Band bottom of a rhombohedral array of dots and antidots with space group R3m

A particle in the infinite continuum has H = −∇²/(4π²) + V. The cell is spanned by two unit vectors 120° apart and a perpendicular one of length 2, with extra translations (2/3, 1/3, 1/3) and (1/3, 2/3, 2/3). With centres in fractional coordinates, V = −2.5 in balls of radius 0.21 centred at (0, 1/2, 0.6), (1/6, 1/3, 14/15) and (1/6, 5/6, 14/15); V = 2.5 in a ball of radius 0.15 centred at (0, 0, 7/12); and V = 0 elsewhere. Bound its least energy E₀.

Bounds are rounded outwards (lower ones down, upper ones up), and each term in a sum's upper bound is rounded up. Percentage widths come from the printed numbers.

The balls fill f = 9×(4π/3)×0.21³/(2×√3/2) ≈ 0.20157 and 3×(4π/3)×0.15³/(2×√3/2) ≈ 0.024486 of the cell. So ⟨V⟩ ≈ −0.44271, its variance is σ² ≈ 1.217, and −2.5 ≤ E₀ ≤ −0.442. Wave vectors are listed in the reciprocal basis, so exp(2πi G·r) is periodic for integers G = (h, j, l) with j + l − h divisible by 3, and |G|² = (4/3)[h² + hj + j² + 0.1875l²]. The ground state is periodic, and every wave but the constant has kinetic energy t = |G|² ≥ 19/12. Temple's bound fails, since 19/12 − 2.5 doesn't exceed ⟨V⟩. Capping all those t at 19/12 lowers H to 19/12 + V minus 19/12 times the projector on the constant. So E is a lower bound if 19/12 + V − E is positive, with harmonic mean at least 19/12. At E = −1.458 that mean is 1/(0.20157/(19/12 − 1.042) + 0.024486/(19/12 + 3.958) + 0.773944/(19/12 + 1.458)) ≈ 1.5842.

The Fourier coefficients are V(G) = Σ V f F S, where F = 3(sin x − x cos x)/x³ at x = 2π|G| × radius, and S is the mean of exp(−2πi G·r) over the centres. Let w sum |V(G)|² over a set of equivalent G, so that by Parseval the w total σ². Off the constant, H ≥ t − 2.5, so by the Schur complement any E below −11/12 with Σ w/(t − 2.5 − E) ≤ ⟨V⟩ − E is a lower bound. Try E = −1.33, with F and w calculated from unrounded values:

G | count | t | x | F | S | w | w/(t − 1.17) ≤
(1, 0, 1) | 6 | 19/12 | 1.66, 1.19 | 0.750, 0.866 | 0.270 − 0.196i, −0.866 + 0.5i | 0.1919 | 0.4643
(0, 0, 3) | 2 | 2.25 | 1.98, 1.41 | 0.659, 0.814 | 0.309 + 0.951i, i | 0.1627 | 0.1507
(0, 1, 2) | 6 | 7/3 | 2.02, 1.44 | 0.648, 0.808 | −0.103 + 0.317i, 0.5 − 0.866i | 0.1491 | 0.1282
(1, 1, 0) | 6 | 4 | 2.64, 1.88 | 0.456, 0.687 | −0.333, 1 | 0.08450 | 0.0299
(1, 0, 4) | 6 | 16/3 | 3.05, 2.18 | 0.332, 0.600 | 0.270 + 0.196i, −0.5 − 0.866i | 0.04913 | 0.0119
(0, 2, 1) | 6 | 67/12 | 3.12, 2.23 | 0.311, 0.584 | −0.809 + 0.588i, −0.866 + 0.5i | 0.08807 | 0.0200
(1, 1, 3) | 12 | 6.25 | 3.30, 2.36 | 0.259, 0.544 | −0.103 − 0.317i, i | 0.06919 | 0.0137
(2, 0, 2) | 6 | 19/3 | 3.32, 2.37 | 0.253, 0.539 | 0.309 − 0.951i, 0.5 − 0.866i | 0.05474 | 0.0107

The remaining 0.3677, or 30% of σ², has t ≥ 91/12 and adds at most 0.0574. The total, 0.8868, is under ⟨V⟩ − E ≥ 0.8872, so E₀ ≥ −1.33, which beats −1.458.

Now keep all waves below t = Λ, and write [g] for a function's matrix in them. Schur's bound subtracts ([V²] − [V]²)/(Λ − 2.5 − E) from [V]. Capping the kinetic energy at Λ replaces [V] by [1/(Λ + V − E)]⁻¹ − Λ + E, since a positive g is at least [1/g]⁻¹. Either way, E is a lower bound if t plus that matrix has no eigenvalue below E.

waves | Λ | Ritz (upper) | Schur | capped | width/(⟨V⟩ − E₀) | time
1 | 19/12 | −0.44 | −1.81 | −1.46 | 264% | 4 ms
15 | 4 | −0.69 | −1.14 | −1.00 | 80% | 4 ms
51 | 91/12 | −0.806 | −0.897 | −0.880 | 19% | 10 ms
155 | 16 | −0.819 | −0.847 | −0.846 | 7.0% | 66 ms
391 | 30.25 | −0.8270 | −0.8355 | −0.8352 | 2.1% | 0.8 s
999 | 667/12 | −0.8285 | −0.8318 | −0.8318 | 0.86% | 9.1 s

So −0.8318 ≤ E₀ ≤ −0.8285. The table's percentages take ⟨V⟩ − E₀ as 0.38579. From 155 waves on, the width falls about as Λ^−1.7. The Ritz state has kinetic energy 0.41, and 50% and 0.33% of its weight in the two sets of balls, which fill 20% and 2.4%.

Second-order perturbation theory has Σw/t ≈ 0.1212 + 0.0723 + 0.0639 + 0.0211 + 0.0092 + 0.0158 + 0.0111 + 0.0086, plus at most 0.0485. Its energy, in [−0.815, −0.765], is provably too high.

At other strengths:

V scaled by | ⟨V⟩ | capped, one wave | E₀ from 391 waves
−1 | 0.443 | −1.001 | [0.1127, 0.1197]
0.25 | −0.111 | −0.168 | [−0.1330, −0.1325]
1 | −0.443 | −1.458 | [−0.8352, −0.8270]
4 | −1.771 | −8.780 | [−6.620, −6.538]